Moment hierarchy for the transverse-field Ising model on the J₁–J₂–J₃ square lattice, J = (1, 1, −0.5), h = 3

Spins 1/2 with Pauli matrices X, Y, Z sit on the infinite J₁–J₂–J₃ square lattice. Its 2D cell has one site (A), and A(1,0) is A shifted by (1,0) cells. Each cell's six bonds form three symmetry classes:
class 1, J₁ = 1: A–A(1,0), A–A(0,1) (first neighbours, making a connected net)
class 2, J₂ = 1: A–A(1,1), A–A(1,−1) (second neighbours, making separate nets)
class 3, J₃ = −0.5: A–A(2,0), A–A(0,2) (third neighbours, making separate nets)
H = Σ J ZᵢZⱼ − h Σ Xᵢ counts each bond once, with h = 3. Bound the ground-state energy per site, e.

Bounds and proved ranges are rounded outwards (lower ends down, upper ends up), and a tiny safety margin can shift even round values. Gaps and percentages come from the printed numbers.

Let z₁, z₂, z₃ be the means of ⟨ZZ⟩ over each class and x that of ⟨X⟩ over the sites. Then e = 2z₁ + 2z₂ − z₃ − 3x. A site's X term anticommutes with its half of its bonds, of norm 5. Their squares add, so e ≥ −√(3² + 5²) ≥ −5.8310.

Any state bounds e from above. These repeat a unit along the given cell vectors, perhaps with commuting or disjoint gates on top, so that interval arithmetic can evaluate them on the infinite lattice.
optimized unit | repeated by | e ≤
two unentangled spins | (1,0) (0,2) | −3.75 + 10⁻⁶
two spins with 12 commuting gates exp(−iθSᶻSᶻ), one a bond, in local axes | (1,0) (0,2) | −3.7635
one 16-site cluster | (4,0) (0,4) | −3.7585
one 16-site cluster joined by four 4-site gates | (3,2) (2,−4) | −3.7615

The matrix ⟨P†Q⟩ over any list of operators is positive semidefinite in every state. A ground state averaged over symmetries keeps its energy, so entries can be equated under translations and 8 point operations, and many vanish or coincide by spin symmetries and time reversal. Optimizing over the remaining entries, or moments, is a semidefinite program, whose dual certificate is verified in interval arithmetic. The list is centred on A, with 1 included, and reach is the sum of an operator's sites' distances from the centre, in bonds. For example, with A, A(1,0), A(1,1), A(2,0) as sites 0 to 3, the matrix's real part includes
P \ Q | Z₀ | Z₁ | Z₂ | Z₃ | iY₀
Z₀ | 1 | z₁ | z₂ | z₃ | x
Z₁ | z₁ | 1 | z₁ | z₁ | 0
Z₂ | z₂ | z₁ | 1 | z₂ | 0
Z₃ | z₃ | z₁ | z₂ | 1 | 0
iY₀ | x | 0 | 0 | 0 | 1

rung | operators added (how many) | moments | e ≥ | relative gap to −3.7635 | uncertified z₁, z₂, z₃, x | seconds
1 | X, Y, Z to reach 1 (39); H's own bond strings to reach 1 (12) | 42 | −3.8622 | 2.6% | −0.02, −0.71, 0.70, 0.57 | <0.1
2 | X, Y, Z to reach 2 (123); H's own bond strings to reach 2 (42) | 178 | −3.8224 | 1.6% | −0.02, −0.72, 0.71, 0.55 | 0.1
3 | other Pauli strings on bonds to reach 2 (336) | 1203 | −3.7781 | 0.39% | −0.01, −0.72, 0.71, 0.54 | 2
4 | X, Y, Z to reach 4 (435); H's own bond strings to reach 4 (178) | 2704 | −3.7733 | 0.26% | −0.01, −0.72, 0.72, 0.53 | 17

Starting from rung 3's −3.7781, each group of operators is either dropped or extended by one shell, and the extensions' gains were used to choose rung 4:
operators | e ≥ if dropped | next reach (how many) | moments | e ≥ if extended
X, Y, Z | −3.7944 | 3 (255) | 1584 | −3.7748
H's own bond strings | −3.7783 | 3 (114) | 1544 | −3.7779
other Pauli strings on bonds | −3.8224 | not run | – | –
Dropping other Pauli strings on bonds costs most, 0.0443 or 303% of that rung's gap. Of the extensions that were run, that of X, Y, Z gains most, 0.0033 or 23% of that rung's gap.

Rung 4 raises the −5.8310 found by hand to −3.7733, with a separate certificate that isn't printed. So −3.7733 ≤ e ≤ −3.7635, which is 0.0135 to 0.0233 below the unentangled state's −3.75. Diagonalizing 16 sites with periods (3,2) (2,−4) gives an uncertified −3.7655. Minimizing and maximizing a mean under rung 3 and e ≤ −3.7635 bounds it too.
symmetry-averaged mean | rung 4, uncertified | best trial state | proved range
z₁ | −0.008 | −0.006 | −0.026 to 0.003
z₂ | −0.723 | −0.733 | −0.793 to −0.633
z₃ | 0.719 | 0.730 | not run
x | 0.530 | 0.519 | 0.460 to 0.613
ZZ on A–A(2,1) (2 steps) | 0.001 | not run | −0.014 to 0.017
ZZ on A–A(2,2) (2 steps) | 0.713 | not run | 0.613 to 0.789
ZZ on A–A(3,2) (3 steps) | −0.001 | not run | −0.024 to 0.020
ZZ on A–A(4,1) (3 steps) | 0.001 | not run | not run
ZZ on A–A(4,3) (4 steps) | 0.0004 | not run | not run

At other values of h, rung 3 and a state with commuting gates, its repeating unit and angles chosen afresh for each row, give these bounds, beside the rung's uncertified means:
h | e ≥ | e ≤ | relative gap | z₁ | z₂ | z₃ | x | ZZ on A–A(2,1)
0 | −3.0001 | −2.9999 | 0.0067% | 0.00 | −1.00 | 1.00 | 0.00 | 0.00
1 | −3.0837 | −3.0834 | 0.0097% | −0.0001 | −0.97 | 0.97 | 0.17 | 0.00
2 | −3.3391 | −3.3359 | 0.096% | −0.002 | −0.88 | 0.88 | 0.34 | 0.0002
4 | −4.4161 | −4.3785 | 0.86% | −0.03 | −0.47 | 0.46 | 0.74 | 0.004
5 | −5.2522 | −5.2126 | 0.76% | −0.05 | −0.20 | 0.18 | 0.91 | 0.01
7 | −7.1623 | −7.1541 | 0.11% | −0.05 | −0.09 | 0.07 | 0.97 | 0.01